Spectral gap of a quantum graph with 13 vertices and 18 wires

The wires are AB, AD, BC, DG, DI, GH, HI, HL, IJ, JM of length 1; AG, BE, CE, CG, DF, EF, FK, GJ of length 3. The Hamiltonian is −d²/dx², with ψ continuous and outgoing slopes that add up to zero at each vertex, so λ₁ = 0. Bound the gap λ₂. Which wire's length matters most?

Bounds are rounded outwards (lower ones down, upper ones up). Percentages and ratios come from the printed bounds.

Cutting FK, HL or JM disconnects the graph, so rearrangement compares it only with an interval of the same length 34 (Nicaise): λ₂ ≥ π²/1156 ≥ 0.00853.

From above, take ψ linear on each wire, with A = −1, B = 0, C = 0, D = −1, E = 2, F = 4, G = −2, H = −2, I = −2, J = −3, K = 6, L = −2, M = −3.

wire | ℓ | ∫ψ′² | ∫ψ | ∫ψ²
AB | 1 | 1 | −1/2 | 1/3
AD | 1 | 0 | −1 | 1
AG | 3 | 1/3 | −9/2 | 7
BC | 1 | 0 | 0 | 0
BE | 3 | 4/3 | 3 | 4
CE | 3 | 4/3 | 3 | 4
CG | 3 | 4/3 | −3 | 4
DF | 3 | 25/3 | 9/2 | 13
DG | 1 | 1 | −3/2 | 7/3
DI | 1 | 1 | −3/2 | 7/3
EF | 3 | 4/3 | 9 | 28
FK | 3 | 4/3 | 15 | 76
GH | 1 | 0 | −2 | 4
GJ | 3 | 1/3 | −15/2 | 19
HI | 1 | 0 | −2 | 4
HL | 1 | 0 | −2 | 4
IJ | 1 | 1 | −5/2 | 19/3
JM | 1 | 0 | −3 | 9
all | 34 | 59/3 | 7/2 | 565/3

With its mean removed, λ₂ ≤ (59/3)/(565/3 − (7/2)²/34) = 8024/76693 ≤ 0.1047.

On all such functions, ∫ψ′² − 0.099∫ψ² has the diagonal (2.168, 2.168, 1.436, 3.135, 0.703, 0.703, 2.637, 2.901, 2.901, 2.168, 0.2343, 0.967, 0.967) and the off-diagonals −1.0165 for ℓ = 1 and −0.3828 for ℓ = 3. Of its pivots 2.17, 1.69, 0.825, 2.43, 0.119, −0.940, 4.53, 2.67, 2.42, 1.71, 0.114, 0.334, 0.050, one is negative, so these functions' gap exceeds 0.099. The rest of a general ψ vanishes at the vertices, adds its energy without a cross term, and costs at least π²/9. By Cauchy–Schwarz, 1/λ₂ ≤ 1/0.099 + 9/π², so λ₂ ≥ 0.09080. Dividing the wires into equal elements, the same two arguments give:

length | nodes | lower | upper | width/upper | time
1 | 29 | 0.09549 | 0.09644 | 0.99% | 2 ms
1/2 | 63 | 0.09562 | 0.09586 | 0.25% | 5 ms
1/4 | 131 | 0.095655 | 0.095714 | 0.062% | 10 ms
1/8 | 267 | 0.095662 | 0.095678 | 0.017% | 60 ms

On a wire of length ℓ, a solution of energy k² is fixed by its end values, which allows an exact count. The number of levels below k² is Σ⌊kℓ/π⌋ plus the number of negative Gaussian pivots of the vertex matrix with diagonal Σ cot kℓ and off-diagonals −1/sin kℓ.

Here every kℓ is below π, so only the pivots count.

k | pivots, A to M | count
0.30929 | 7.01, 5.47, 2.65, 7.84, 0.314, −4.35, 13.4, 8.58, 7.69, 5.45, 0.341, 1.03, 0.00043 | 1
0.3093 | 7.01, 5.47, 2.65, 7.84, 0.313, −4.35, 13.4, 8.58, 7.69, 5.45, 0.340, 1.03, −7.9×10⁻⁵ | 2

The count alone gives 0.0956603 ≤ λ₂ ≤ 0.0956665, and its lower bound is 11 times the first one. The elements' best lower bound is sharper, so in all 0.095662 ≤ λ₂ ≤ 0.0956665.

Shortening a wire cannot lower λ₂. Here each in turn loses a length of 1/2.

wire | trial ψ at its vertices | new λ₂ ≥ | new λ₂ ≤ | change of midpoint
DF | −1, 4 | 0.10437 | 0.10438 | +9.1%
BE | 0, 2 | 0.097139 | 0.097140 | +1.5%
CE | 0, 2 | 0.097099 | 0.097100 | +1.5%
CG | 0, −2 | 0.096890 | 0.096891 | +1.3%
EF | 2, 4 | 0.099150 | 0.099152 | +3.6%
FK | 4, 6 | 0.10443 | 0.10444 | +9.2%
AB | −1, 0 | 0.097164 | 0.097166 | +1.6%
AG | −1, −2 | 0.096587 | 0.096588 | +0.97%
DG | −1, −2 | 0.097980 | 0.097982 | +2.4%
DI | −1, −2 | 0.098861 | 0.098862 | +3.3%
GJ | −2, −3 | 0.097368 | 0.097369 | +1.8%
IJ | −2, −3 | 0.097707 | 0.097708 | +2.1%
AD | −1, −1 | 0.096042 | 0.096043 | +0.40%
BC | 0, 0 | 0.095695 | 0.095696 | +0.03%
GH | −2, −2 | 0.097007 | 0.097008 | +1.4%
HI | −2, −2 | 0.096884 | 0.096885 | +1.3%
HL | −2, −2 | 0.096952 | 0.096953 | +1.3%
JM | −3, −3 | 0.097425 | 0.097426 | +1.8%

Among these, the largest rise is 9.2%, for FK.